Intensity-dependent Rabi model with a Kerr term: which of two sectors lies lower

A doublet (σz = ±1, σ₊ = σ₋† = |↑⟩⟨↓|) couples to an untruncated oscillator a. In units of a's quantum,
H = a†a + 0.25σz + 0.05a†²a² + 0.4(a√(a†a) + √(a†a)a†)(σ₊ + σ₋).
E₁ is the lowest energy among the states that H connects to |0,↓⟩ (no quanta), and E₂ the same for |0,↑⟩. Enclose E₂ − E₁.

Bounds, which may include a small safety margin, are rounded outwards (lower ones down, upper ones up), and pivots are rounded down. Gaps come from the printed numbers.

First sector. a√(a†a)σ₊ annihilates |0,↓⟩, and √(a†a)a†σ₊ and √(a†a)a†σ₋ alternately generate |0,↓⟩, |1,↑⟩, |2,↓⟩, |3,↑⟩, |4,↓⟩, …. In this chain d(n) = ⟨n|H|n⟩ and β(n) = ⟨n−1|H|n⟩², counting sites from 0.
|2j,↓⟩: d(2j) = 2j − 0.25 + 0.05(2j)(2j−1) = 0.2j² + 1.9j − 0.25, β(2j) = 0.16(2j)².
|2j+1,↑⟩: d(2j+1) = (2j+1) + 0.25 + 0.05(2j+1)(2j) = 0.2j² + 2.1j + 1.25, β(2j+1) = 0.16(2j+1)².
Thus d = −0.25, 1.25, 1.85, 3.55, 4.35, 6.25, 7.25, 9.35, … and β = 0, 0.16, 0.64, 1.44, 2.56, 4, 5.76, 7.84, ….

Second sector. a√(a†a)σ₋ annihilates |0,↑⟩, and √(a†a)a†σ₋ and √(a†a)a†σ₊ alternately generate |0,↑⟩, |1,↓⟩, |2,↑⟩, |3,↓⟩, |4,↑⟩, ….
|2j,↑⟩: d(2j) = 2j + 0.25 + 0.05(2j)(2j−1) = 0.2j² + 1.9j + 0.25, β(2j) = 0.16(2j)².
|2j+1,↓⟩: d(2j+1) = (2j+1) − 0.25 + 0.05(2j+1)(2j) = 0.2j² + 2.1j + 0.75, β(2j+1) = 0.16(2j+1)².
Thus d = 0.25, 0.75, 2.35, 3.05, 4.85, 5.75, 7.75, 8.85, … and β = 0, 0.16, 0.64, 1.44, 2.56, 4, 5.76, 7.84, ….

In the first sector, ψ = (20, −6, 3, −1) has Σψ² = 446 and Σdψ² = −100 + 45 + 16.65 + 3.55 = −34.8, and the links subtract 2(120√0.16 + 18√0.64 + 3√1.44) ≥ 132, so ⟨H⟩ ≤ (−34.8 − 132)/446 ≤ −0.373. For any weight q > 0, a link can lower the energy by at most qψ(n)² + (β/q)ψ(n−1)², by a completed square. So H ≥ diag R, with R(n) = d(n) − q(n) − β(n+1)/q(n+1) and q(0) = 0. In the second sector, q(2j) = 0.64(2j) and q(2j+1) = 0.64(2j+1) give
R(2j) = 0.2j² + 1.9j + 0.25 − 0.64(2j) − 0.25(2j+1) = 0.2j² + 0.12j,
R(2j+1) = 0.2j² + 2.1j + 0.75 − 0.64(2j+1) − 0.25(2j+2) = 0.2j² + 0.32j − 0.39.
Beyond site 4, R(n) ≥ R(5) = 1.05 ≥ x = −0.082, so there the pivots of H − x, eliminated inwards by p(n) = d(n) − x − β(n+1)/p(n+1), are at least q(n). From q(5) = 3.2, rounding down:
p(4): 4.932 − 4/3.2 → 3.682
p(3): 3.132 − 2.56/3.682 → 2.436
p(2): 2.432 − 1.44/2.436 → 1.84
p(1): 0.832 − 0.64/1.84 → 0.484
p(0): 0.332 − 0.16/0.484 → 0.001
All are positive, so E₂ ≥ −0.082 > −0.373 ≥ E₁.

Conversely, for E₂, ψ = (20, −16, 7, −3, 1) has Σψ² = 715 and Σdψ² = 100 + 192 + 115.15 + 27.45 + 4.85 = 439.45, and the links subtract 2(320√0.16 + 112√0.64 + 21√1.44 + 3√2.56) ≥ 495.2, so ⟨H⟩ ≤ (439.45 − 495.2)/715 ≤ −0.077. For E₁, q(2j) = 0.8(2j) and q(2j+1) = 0.8(2j+1) give
R(2j) = 0.2j² + 1.9j − 0.25 − 0.8(2j) − 0.2(2j+1) = 0.2j² − 0.1j − 0.45,
R(2j+1) = 0.2j² + 2.1j + 1.25 − 0.8(2j+1) − 0.2(2j+2) = 0.2j² + 0.1j + 0.05.
Beyond site 3, R(n) ≥ R(4) = 0.15 ≥ x = −0.378, and from q(4) = 3.2:
p(3): 3.928 − 2.56/3.2 → 3.128
p(2): 2.228 − 1.44/3.128 → 1.767
p(1): 1.628 − 0.64/1.767 → 1.265
p(0): 0.128 − 0.16/1.265 → 0.001
Hence 0.291 ≤ E₂ − E₁ ≤ −0.077 + 0.378 = 0.301.

With more digits, and the two gaps' sum relative to the splitting of about 0.296:
last site kept | E₁ | E₂ | both gaps/splitting | decided | time
1 | [−0.381, −0.349] | [−0.16, 0.03] | 0.75 | yes | 7 ms
2 | [−0.3794, −0.3701] | [−0.094, −0.049] | 0.18 | yes | 7 ms
4 | [−0.37628, −0.37593] | [−0.0811, −0.0783] | 0.011 | yes | 7 ms
5 | [−0.376167, −0.376117] | [−0.08017, −0.07959] | 0.0021 | yes | 7 ms
7 | [−0.37614991, −0.37614900] | [−0.079870, −0.079857] | 4.7e-5 | yes | 8 ms
So 0.296279 ≤ E₂ − E₁ ≤ 0.296293 from the last row, against 0.5 without the coupling. The last row's upper states have ⟨a†a⟩ ≈ 0.133 and ⟨σz⟩ ≈ −0.818, against ⟨a†a⟩ ≈ 0.565 and ⟨σz⟩ ≈ 0.229 (uncertified).

With the couplings scaled by λ:
λ | E₂ − E₁
0.25 | [0.486, 0.487]
0.5 | [0.447, 0.448]
0.75 | [0.384, 0.385]
1 | [0.296, 0.297]
1.25 | [0.178, 0.179]
1.5 | [0.0445, 0.0446]
2 | [−0.00000681, −0.00000680]
Both levels are continuous in λ, so they cross between λ = 1.5 and 2.